Exactly solvable pieces for the spin-1/2 Heisenberg model on the rhombohedral lattice, J = (1, 3/4)

Spins 1/2 sit on the infinite rhombohedral lattice (triangular layers in ABC stacking). Its 3D cell has one site (A), and A(1,−1,0) is A shifted by (1,−1,0) cells. Each cell's six bonds form two symmetry classes:
class 1, J₁ = 1: A–A(1,−1,0), A–A(1,0,1), A–A(0,1,1) (in a layer, making sheets)
class 2, J₂ = 3/4: A–A(1,0,0), A–A(0,1,0), A–A(0,0,1) (between layers, making a connected net)
H = Σ J Sᵢ·Sⱼ counts each bond once, with ħ = 1. Bound the ground-state energy per site, e.

Decimal bounds are rounded outwards (lower ones down, upper ones up). Gaps and percentages come from the printed numbers.

Let cₖ be the mean of ⟨S·S⟩ over class k. The classes have 3 and 3 bonds per site, so e = 3c₁ + (9/4)c₂. An operator inequality on a small piece, averaged over its symmetry copies, constrains c₁ and c₂ in any state. Minimizing e under such constraints gives a lower bound. A piece's sites are numbered as listed, and a sum of spins shares its letter with its quantum number.

Single bonds allow −3/4 ≤ c₁, c₂ ≤ 1/4, so e ≥ −63/16, with the optimum c = (−3/4, −3/4).

Stars.
(a) On the six-arm star {A, A(1,−1,0), A(−1,1,0), A(1,0,1), A(−1,0,−1), A(0,1,1), A(0,−1,−1)}, K = S₂+…+S₇ and T = S₁+K give S₁·K = (1/2)T(T+1) − (1/2)K(K+1) − 3/8, with minimum −2 at (K, T) = (3, 5/2) (next −3/2 at (2, 3/2), then −1 at (1, 1/2)). Its six bonds of class 1 give 6c₁ ≥ −2, which the last optimum's −9/2 violates.
(b) On the twelve-arm star {A, A(1,0,0), A(−1,0,0), A(0,1,0), A(0,−1,0), A(0,0,1), A(0,0,−1), A(1,−1,0), A(−1,1,0), A(1,0,1), A(−1,0,−1), A(0,1,1), A(0,−1,−1)}, K = S₂+…+S₁₃ and T = S₁+K give S₁·K = (1/2)T(T+1) − (1/2)K(K+1) − 3/8, with minimum −7/2 at (K, T) = (6, 11/2) (next −3 at (5, 9/2), then −5/2 at (4, 7/2)). Its six class-1 and six class-2 bonds give 6c₁ + 6c₂ ≥ −7/2, which the last optimum's −9 violates.
By (a) and (b), e = (1/8)(6c₁) + (3/8)(6c₁ + 6c₂) ≥ −1/4 − 21/16 = −25/16, now at c = (−1/3, −1/4).

Simplices.
(c) On the triangle {A, A(1,−1,0), A(0,−1,−1)}, T = S₁+S₂+S₃ gives S₁·S₂ + S₁·S₃ + S₂·S₃ = (1/2)T(T+1) − 9/8, with minimum −3/4 at T = 1/2 (next 3/4 at 3/2). Its three bonds of class 1 give 3c₁ ≥ −3/4, which the last optimum's −1 violates.
(d) The triangle {A, A(1,0,0), A(0,0,−1)} has the levels of (c). Its bonds 2–3 (class 1) and 1–2, 1–3 (class 2) give c₁ + 2c₂ ≥ −3/4, which the last optimum's −5/6 violates.
By (c) and (d), e = (5/8)(3c₁) + (9/8)(c₁ + 2c₂) ≥ −15/32 − 27/32 = −21/16, now at c = (−1/4, −1/4).

Complete multipartite pieces gain nothing, as c = (−1/4, −1/4) still satisfies all 5 inequalities kept for these pieces, which aren't listed here.

Pieces with weighted inner bonds.
(e) On the three-triangle windmill {A, A(1,−1,0), A(1,0,1), A(−1,1,0), A(0,1,1), A(−1,0,−1), A(0,−1,−1)}, K = S₂+S₃, L = S₄+S₅, M = S₆+S₇, N = K+L+M and T = S₁+N give 2S₁·N + S₆·S₇ + S₄·S₅ + S₂·S₃ = T(T+1) − N(N+1) + (1/2)M(M+1) + (1/2)L(L+1) + (1/2)K(K+1) − 3, with minimum −13/4 at (K, L, M, N, T) = (0, 0, 1, 1, 1/2), (0, 1, 1, 2, 3/2) and (1, 1, 1, 3, 5/2) (next −9/4), up to swapping like groups of sites. Its nine bonds of class 1, counted with their weights, give 15c₁ ≥ −13/4, which the last optimum's −15/4 violates.
(f) On the 7-site piece {A, A(1,0,0), A(0,1,0), A(0,0,−1), A(−1,0,0), A(0,−1,0), A(0,0,1)}, K = S₂+S₃+S₄, L = S₅+S₆+S₇, M = K+L and T = S₁+M give 3S₁·M + S₅·S₆ + S₅·S₇ + S₆·S₇ + S₂·S₃ + S₂·S₄ + S₃·S₄ = (3/2)T(T+1) − (3/2)M(M+1) + (1/2)L(L+1) + (1/2)K(K+1) − 27/8, with minimum −9/2 at (K, L, M, T) = (1/2, 1/2, 1, 1/2), (1/2, 3/2, 2, 3/2) and (3/2, 3/2, 3, 5/2) (next −3 at (1/2, 3/2, 1, 1/2) and (3/2, 3/2, 2, 3/2)), up to swapping like groups of sites. Its six class-1 and six class-2 bonds, counted with their weights, give 6c₁ + 18c₂ ≥ −9/2, which the last optimum's −6 violates.
By (e) and (f), e = (3/20)(15c₁) + (1/8)(6c₁ + 18c₂) ≥ −39/80 − 9/16 = −21/20, now at c = (−13/60, −8/45).

Trial states give upper bounds.
Point the spins in a plane, and turn them by 0°, 150° and 150° per cell along the three axes. Then c₁ = (1/12)cos 60° + (1/6)cos 150° and c₂ = (1/12)cos 0° + (1/6)cos 150°, so e ≤ −0.4452.
Put A up, reversing with each step along the second or third axis. Then 2 of 3 and 2 of 3 bonds are antiparallel, so c = (−1/12, −1/12) and e ≤ −7/16 = −0.4375.
On each antiparallel bond, with i up and j down, now apply exp(−2iθ SˣᵢSʸⱼ), and write s = sin θ, u = cos θ. These gates commute, and a partner of spin S shortens a site's mean spin by u^(2S). Summing 2S over a site's partners gives m = 8. With g = uᵐ⁻¹, a gated bond's ⟨S·S⟩ is multiplied by gᵢgⱼ + s(gᵢ + gⱼ), and any other's by u^(2S) for each partner that its ends don't share:
  c₁ = (1/12)u⁸ − (1/6)u¹⁴ − (1/3)su⁷
  c₂ = (1/12)u⁸ − (1/6)u¹⁴ − (1/3)su⁷
At s = 0.18, c ≈ (−0.11277, −0.11277) and e ≤ −0.5920.
Or isolate the braced square {A, A(1,0,1), A(1,−1,0), A(0,1,1)}, repeated by (1,1,1), (1,−1,1) and (1,−1,−1). Rotation-averaged ground states make all other bonds vanish. On {A, A(1,0,1), A(1,−1,0), A(0,1,1)}, K = S₃+S₄ and T = S₁+S₂+K give S₁·S₂ + S₁·K + S₂·K = (1/2)T(T+1) − (1/2)K(K+1) − 3/4, with minimum −7/4 at (K, T) = (1, 0). So e ≤ (−7/4)/4 = −7/16 = −0.4375.

Each row keeps the pieces above it, except in the last column. Gaps run from the exact fractions above to the −0.5920 of the gated state, relative to its magnitude.
pieces added | inequalities kept for these pieces (the strongest for each left side) | e ≥ | gap | e ≥ from these and single bonds
single bonds | 4 | −3.9375 | 565% | −3.9375
stars | 7 | −1.5625 | 164% | −1.5625
simplices | 3 | −1.3125 | 122% | −1.3125
complete multipartite pieces | 5 | −1.3125 | 122% | −1.5000
pieces with weighted inner bonds | 71 | −1.0500 | 77% | −1.0500
The last column also rests on:
  4c₁ ≥ −2, from equal weights on the square {A, A(1,−1,0), A(1,0,1), A(0,−1,−1)} (opposite corners first)
  4c₁ + 4c₂ ≥ −2, from equal weights on the square pyramid {A(1,0,0), A, A(1,1,1), A(0,1,0), A(1,0,1)}
  for complete multipartite pieces, e = (3/16)(4c₁) + (9/16)(4c₁ + 4c₂) ≥ −3/8 − 9/8 = −3/2
Of the inequalities kept in all rows together, 78 aren't printed above, as no bound in the table needs them.

So −1.0500 ≤ e ≤ −0.5920. The gated state leaves slack 1.5585 in (e) and 1.7935 in (f). Multiplied by 3/20 and 1/8, that is 51% and 49% of the gap of 0.4580. With e ≤ −0.5920, single bonds and the lettered inequalities force −0.217 ≤ c₁ ≤ −0.013; −0.246 ≤ c₂ ≤ 0.026.